Weighted clusters for a compass-type model on the J₁–J₂ body-centred cubic lattice, K = (−1, −0.4)

Spins 1/2 with Pauli matrices σ = (X, Y, Z) sit on the infinite J₁–J₂ body-centred cubic lattice. Its 3D cell has two sites (A1, A2), and A2(−1,0,0) is A2 shifted by (−1,0,0) cells. Each cell's 14 bonds form two symmetry classes:
class 1, K₁ = −1: x-bonds A1–A2(−1,0,0), A1–A2(0,−1,0), A1–A2(0,0,1), A1–A2(−1,−1,1); y-bonds A1–A2, A1–A2(−1,−1,0), A1–A2(−1,0,1), A1–A2(0,−1,1) (first neighbours, making a connected net)
class 2, K₂ = −0.4: x-bonds A2–A2(1,0,0), A2–A2(0,1,0), A2–A2(0,0,1); y-bonds A1–A1(1,0,0), A1–A1(0,1,0), A1–A1(0,0,1) (second neighbours, making separate nets)
H = Σ K σᵞᵢσᵞⱼ counts each bond once. Here γ is the bond's own axis. Bound the ground-state energy per site, e.

Bounds are rounded outwards (lower ones down, upper ones up). Unless stated otherwise, gaps and percentages come from the printed numbers.

Let k₁, k₂ be the means of ⟨σᵞσᵞ⟩ over each class. Then e = −4k₁ − 1.2 k₂. A symmetry that permutes the bonds' axes permutes X, Y and Z with them, by a rotation that includes time reversal if the permutation is odd. A site's half of its bonds splits by axis into anticommuting sums, with norms (2, 3.2) at A1. Their squares add, so e ≥ −√(2² + 3.2²) ≥ −3.7736.

Any state bounds e from above. These repeat a unit along the given cell vectors, perhaps with commuting or disjoint gates on top, so that interval arithmetic can evaluate them on the infinite lattice.
optimized unit | repeated by | e ≤
two unentangled spins | (1,0,0) (0,1,0) (0,0,1) | −2.6880
two spins with 14 commuting gates exp(−iθSᶻSᶻ), one a bond, in local axes | (1,0,0) (0,1,0) (0,0,1) | −2.7460
one 16-site cluster | (1,2,0) (1,0,2) (1,−1,−1) | −2.7157
one 16-site cluster joined by four 4-site gates | (1,2,0) (1,0,2) (1,−1,−1) | −2.7298

For Anderson's cluster bound, spread one cell's total couplings, −8 for k₁ and −2.4 for k₂, over the matching terms in a cluster, to make an operator W. Averaged over its symmetry copies, ⟨W⟩ = 2e in the ground state, so e ≥ λ/2 for its lowest eigenvalue λ. The weights can be tuned, and other terms added with weights that cancel over equivalent places, since neither changes that average. These are six of 50 clusters tried with tuned weights, each the best trade-off of bound and simplicity in its size range, except V, picked as a weaker contrast:
I, a triangle with two of its 25 neighbours: A1, A2, A2(−1,0,0), A1(0,1,0), A1(0,0,−1)
II, a tetrahedron with three of its 28 neighbours: A1, A2, A1(0,0,−1), A2(−1,0,0), A1(0,1,−1), A1(0,1,0), A2(−1,−1,0)
III, a triangle with six of its 25 neighbours: A1, A2, A2(−1,0,0), A1(0,1,0), A1(0,0,−1), A2(−1,−1,0), A2(−1,0,1), A2(0,−1,0), A2(0,0,1)
IV, A1 with ten of its 14 neighbours: A1, A2(−1,0,0), A2, A2(−1,−1,0), A2(−1,0,1), A1(−1,0,0), A1(0,1,0), A1(0,0,−1), A2(0,−1,0), A2(0,0,1), A2(−1,−1,1)
V, A1 with ten of its 14 neighbours: A1, A2(−1,0,0), A2(0,−1,0), A2(0,0,1), A2(−1,−1,1), A1(1,0,0), A1(−1,0,0), A1(0,1,0), A1(0,−1,0), A1(0,0,1), A1(0,0,−1)
VI, a triangle with eleven of its 25 neighbours: A1, A2, A2(−1,0,0), A1(−1,0,0), A2(−1,−1,1), A2(−1,−1,0), A2(−1,0,1), A1(0,1,0), A1(0,0,−1), A2(0,−1,0), A2(0,0,1), A2(0,−1,1), A1(0,−1,0), A1(0,0,1)

The table has certified lower bounds on e, with the number of free weights in brackets. The gap is from a row's best bound to the best trial state's energy, relative to that energy's magnitude, 2.7460.
cluster | sites | bonds by class | equal weights | tuned weights | added pair terms | added four-site terms | gap | seconds
I | 5 | 6+3 | −3.2492 | −3.1876 (4) | −3.1618 (12) | −3.1603 (24) | 15% | 0.2
II | 7 | 10+6 | −3.1388 | −3.0495 (14) | −3.0375 (51) | not run | 11% | 0.9
III | 9 | 14+9 | −3.1836 | −2.9811 (11) | −2.9560 (48) | not run | 7.6% | 3
IV | 11 | 19+12 | −3.2256 | −2.9324 (7) | −2.9045 (33) | not run | 5.8% | 3
V | 11 | 16+6 | −4.2651 | −3.3439 (1) | −2.9585 (6) | −2.9456 (15) | 7.3% | 3
VI | 14 | 28+17 | −3.0857 | −2.8907 (14) | −2.8633 (84)* | not run | 4.3% | 70
A * marks a search that stopped early. On VI, tuned weights close 57% of the gap from −3.0857 and added pair terms 8.1%.

Number the sites of VI from 1 to 14. Each row's terms share its weight evenly.
for | terms | equal weight | mean in a ground state of that W | tuned weight
k₁ | 1–2, 1–12 | −4/7 | 0.182 | −0.8
k₁ | 1–3, 1–5 | −4/7 | 0.809 | −1.4
k₁ | 1–6, 1–7 | −4/7 | 0.161 | −1.1
k₁ | 1–10, 1–11 | −4/7 | 0.838 | −1.1
k₁ | 2–8, 2–9, 12–13, 12–14 | −8/7 | 0.894 | −0.6
k₁ | 3–4, 4–5 | −4/7 | 0.304 | −0.4
k₁ | 3–8, 3–9, 5–13, 5–14 | −8/7 | 0.298 | −0.8
k₁ | 4–6, 4–7 | −4/7 | 0.890 | −0.4
k₁ | 6–9, 6–13, 7–8, 7–14 | −8/7 | 0.897 | −0.8
k₁ | 8–11, 9–10, 10–13, 11–14 | −8/7 | 0.280 | −0.6
k₂ | 1–4 | −12/85 | 0.207 | −0.3
k₂ | 1–8, 1–9, 1–13, 1–14 | −48/85 | 0.195 | −1.2
k₂ | 2–3, 5–12 | −24/85 | 0.867 | −0.2
k₂ | 2–10, 2–11, 10–12, 11–12 | −48/85 | 0.907 | −0.2
k₂ | 3–6, 3–7, 5–6, 5–7 | −48/85 | 0.870 | −0.5
k₂ | 6–10, 7–11 | −24/85 | 0.911 | 0
Equal weights let k₁ be 0.161 on 1–6 but 0.897 on the equivalent 6–9. Tuning gives these two terms the weights −0.55 and −0.20, and both means become 0.548 in a mixture of the tuned W's lowest states. With these rounded weights, interval Cholesky factorization proves W ≥ −5.7830, so e ≥ −2.8915. The table's −2.8907 comes from a separate certificate, with the weights tuned to seven decimals.

That optimum still tells apart operators that the lattice makes equivalent. Added terms equalize the sets (a), (b) and (c) in turn, each the best of up to four tried, using 22 of the 70 further free weights.
set | added terms | mean just before its turn | weight
(a) | X₁X₂, X₁X₁₂ | 0.498 | −0.3
(a) | Y₁Y₃, Y₁Y₅ | 0.518 | −0.22
(a) | X₁X₆, X₁X₇ | 0.512 | −0.2
(a) | Y₁Y₁₀, Y₁Y₁₁ | 0.503 | −0.22
(a) | Y₂Y₈, Y₂Y₉, Y₁₂Y₁₃, Y₁₂Y₁₄ | 0.584 | 0.35
(a) | X₃X₄, X₄X₅ | 0.530 | 0.03
(a) | X₃X₈, X₃X₉, X₅X₁₃, X₅X₁₄ | 0.527 | 0.08
(a) | Y₄Y₆, Y₄Y₇ | 0.555 | 0.13
(a) | Y₇Y₈, Y₆Y₉, Y₆Y₁₃, Y₇Y₁₄ | 0.557 | 0.24
(a) | X₈X₁₁, X₉X₁₀, X₁₀X₁₃, X₁₁X₁₄ | 0.541 | 0.11
(b) | X₂X₆, X₆X₁₂, X₂X₇, X₇X₁₂ | 0.589 | −0.23
(b) | X₂X₁₂ | 0.581 | −0.05
(b) | X₃X₅ | 0.602 | 0.04
(b) | X₃X₁₀, X₃X₁₁, X₅X₁₀, X₅X₁₁ | 0.609 | 0.28
(b) | Y₄Y₈, Y₄Y₉, Y₄Y₁₃, Y₄Y₁₄ | 0.602 | −0.06
(b) | X₆X₇ | 0.586 | −0.08
(b) | Y₈Y₉, Y₁₃Y₁₄ | 0.607 | 0.01
(b) | Y₉Y₁₃, Y₈Y₁₄ | 0.603 | 0
(b) | X₁₀X₁₁ | 0.617 | 0.09
(c) | X₁X₄ | 0.444 | −0.08
(c) | X₁X₈, X₁X₁₄, X₁X₉, X₁X₁₃ | 0.445 | −0.26
(c) | Y₂Y₃, Y₅Y₁₂ | 0.460 | 0.07
(c) | Y₂Y₁₁, Y₂Y₁₀, Y₁₀Y₁₂, Y₁₁Y₁₂ | 0.463 | 0.15
(c) | Y₃Y₇, Y₅Y₇, Y₃Y₆, Y₅Y₆ | 0.456 | 0.08
(c) | Y₆Y₁₀, Y₇Y₁₁ | 0.458 | 0.04
The 16 earlier weights are now −1.34, −1.57, −1.55, −1.48, −0.54, −0.16, −0.28, −0.32, −0.54, −0.22, −0.46, −1.82, −0.03, 0.02, −0.1, −0.01. With this rounding, W ≥ −5.7379, so e ≥ −2.8690, a gain of 0.0225. With unrounded weights, the three steps bring 83%, 11% and 6% of the gain. The table's −2.8633 comes from a separate certificate, with all 84 free weights tuned to seven decimals.

The best lower bound is the table's entry for VI with added pair terms, whose certificate isn't printed. So −2.8633 ≤ e ≤ −2.7460, which is 0.0580 to 0.1753 below the unentangled state's −2.6880.
uncertified mean | optimum of cluster VI | best trial state | difference × coefficient in e
k₁ | 0.5380 | 0.4986 | 0.1576
k₂ | 0.5916 | 0.6262 | −0.0415
The last column adds up to 0.1161, which differs from cluster VI's gap of 0.1173 as its optimum's means are only approximate.

Retuning cluster IV, without added terms, at other values of K₂ gives these bounds, beside its uncertified means:
K₂ | e ≥ | k₁ | k₂
−1 | −4.1341 | 0.47 | 0.74
−0.8 | −3.7020 | 0.51 | 0.69
−0.6 | −3.3011 | 0.54 | 0.64
−0.2 | −2.5963 | 0.57 | 0.53
0 | −2.3129 | 0.58 | 0.01
0.4 | −2.9324 | 0.56 | −0.59
Used as a trial state at another K₂, the original ground state has energy e + (3k₂)(K₂ + 0.4), which can't be below that row's bound. Since e ≤ −2.7460, K₂ = 0 gives k₂ ≥ (−2.3129 + 2.7460)/1.2 ≥ 0.360 and K₂ = −1 gives k₂ ≤ (−4.1341 + 2.7460)/(−1.8) ≤ 0.772.